Temple and Schur bounds for Fe₃V as a sulfide-bridged chain

Sites 1, 4 are Fe³⁺ (s = 5/2); site 2 is Fe²⁺ (s = 2); site 3 is V³⁺ (s = 1). H = Σ J Sᵢ·Sⱼ over 3 bonds (model values, cm⁻¹):
J = 200 on 1–2, 3–4
J = 90 on 2–3
Bound E(S), the lowest energy of total spin S, and find the ground state's spin.

Bounds are rounded outwards (lower ones down, upper ones up), and the squared elements w and the terms of Schur's sum are rounded up. Errors and differences come from the printed numbers.

With S(…) summing spins, H is H₀ = 200 S₁·S₂ + 200 S₃·S₄ plus V = 90 S₂·S₃. If S(1,2) and S(3,4) have spins a and b, H₀ has Kambe's levels ε = 100 a(a+1) + 100 b(b+1) − 2550. Also 90 S₂·S₃ ≥ −90×1×(2 + 1) = −270.

By Weyl, a sector's nth level is at least its nth ε − 270; ρ is this bound for n = 2. Its first Kambe state has ⟨H⟩ = η ≥ E, where each bond of V adds J × projection factors × the dot product of the groups it joins. V's squared elements w to other states follow from 6j symbols, and only nonzero ones are listed. Temple gives E ≥ η − Σw/(ρ − η) if η < ρ. The Schur complement gives E ≥ L if L < ρ and Σ w/(ε − 270 − L) ≤ η − L.

S = 1, 9 multiplets: (a, b) = (1/2, 3/2) at ε = −2100, (3/2, 3/2) at −1800, (3/2, 5/2) at −1300, (5/2, 3/2) at −1300, …
  η = −2100 + 90×(−4/3)×(−2/5)×(−5/4) = −2160, and ρ = −2070.
  To (3/2, 3/2) at −1800: w = 90²×28/45 = 5040
  To (3/2, 5/2) at −1300: w = 90²×49/15 = 26460
  Temple: E ≥ −2160 − 31500/90 ≥ −2510.0, worse than Weyl's −2370.
  Schur: L = −2231.3 works, as 5040/161.3 + 26460/661.3 ≤ 31.25 + 40.02 = 71.27 ≤ 71.3.

S = 2, 13 multiplets: (a, b) = (1/2, 3/2) at ε = −2100, (3/2, 3/2) at −1800, (1/2, 5/2) at −1600, (3/2, 5/2) at −1300, …
  η = −2100 + 90×(−4/3)×(−2/5)×(3/4) = −2064, and ρ = −2070.
  To (3/2, 3/2) at −1800: w = 90²×28/25 = 9072
  To (1/2, 5/2) at −1600: w = 90²×224/225 = 8064
  To (3/2, 5/2) at −1300: w = 90²×343/225 = 12348
  Temple fails, as η ≥ ρ.
  Schur: L = −2187 works, as 9072/117 + 8064/317 + 12348/617 ≤ 77.54 + 25.44 + 20.02 = 123 ≤ 123.

S = 3, 14 multiplets: (a, b) = (3/2, 3/2) at ε = −1800, (1/2, 5/2) at −1600, (3/2, 5/2) at −1300, (5/2, 3/2) at −1300, …
  η = −1800 + 90×(2/15)×(−2/5)×(9/4) = −1810.8, and ρ = −1870.
  To (1/2, 5/2) at −1600: w = 90²×98/45 = 17640
  To (3/2, 5/2) at −1300: w = 90²×224/5625 = 322.56
  To (5/2, 3/2) at −1300: w = 90²×576/625 < 7465
  To (5/2, 5/2) at −800: w = 90²×504/625 < 6532
  Temple fails, as η ≥ ρ.
  Schur: L = −1987.2 works, as 17640/117.2 + 322.56/417.2 + 7465/417.2 + 6532/917.2 ≤ 150.52 + 0.78 + 17.9 + 7.13 = 176.33 ≤ 176.4.

S = 0, 3 multiplets: (a, b) = (3/2, 3/2) at ε = −1800, (5/2, 5/2) at −800, (7/2, 7/2) at 600.
  η = −1800 + 90×(2/15)×(−2/5)×(−15/4) = −1782, and ρ = −1070.
  To (5/2, 5/2) at −800: w = 90²×84/25 = 27216
  Temple: E ≥ −1782 − 27216/712 ≥ −1820.3.
  Schur: L = −1818.4 works, as 27216/748.4 ≤ 36.37 ≤ 36.4.

Diagonalization certifies −2203.127 ≤ E(1) ≤ −2203.126. Errors from that upper end, relative to η − E ≈ −2160 + 2203.126 = 43.126, with Schur and Ritz keeping the lowest Kambe states exactly:
  Weyl: ≥ −2370 (387%)
  Temple: ≥ −2510.0 (712%)
  1 state: ≥ −2231.3 (65%), ≤ −2160 (100%)
  2 states: ≥ −2214.6 (27%), ≤ −2173.0 (70%)
  4 states: ≥ −2203.24 (0.26%), ≤ −2202.42 (1.6%)
  5 states: ≥ −2203.156 (0.070%), ≤ −2202.82 (0.71%)
  8 states: ≥ −2203.127 (<0.01%), ≤ −2203.126 (<0.01%)
Second-order perturbation theory, −2160 − 5040/300 − 26460/800 ≈ −2209.9, is too low by 16% of η − E.

For other spins Weyl gives E(4) ≥ −1570 from (3/2, 5/2), E(5) ≥ −1070 from (5/2, 5/2), E(6) ≥ −370 from (5/2, 7/2), and no less for the rest. So S = 1 is lowest, by between −2187 + 2203.126 = 16.126 and −2064 + 2203.127 = 139.127 cm⁻¹.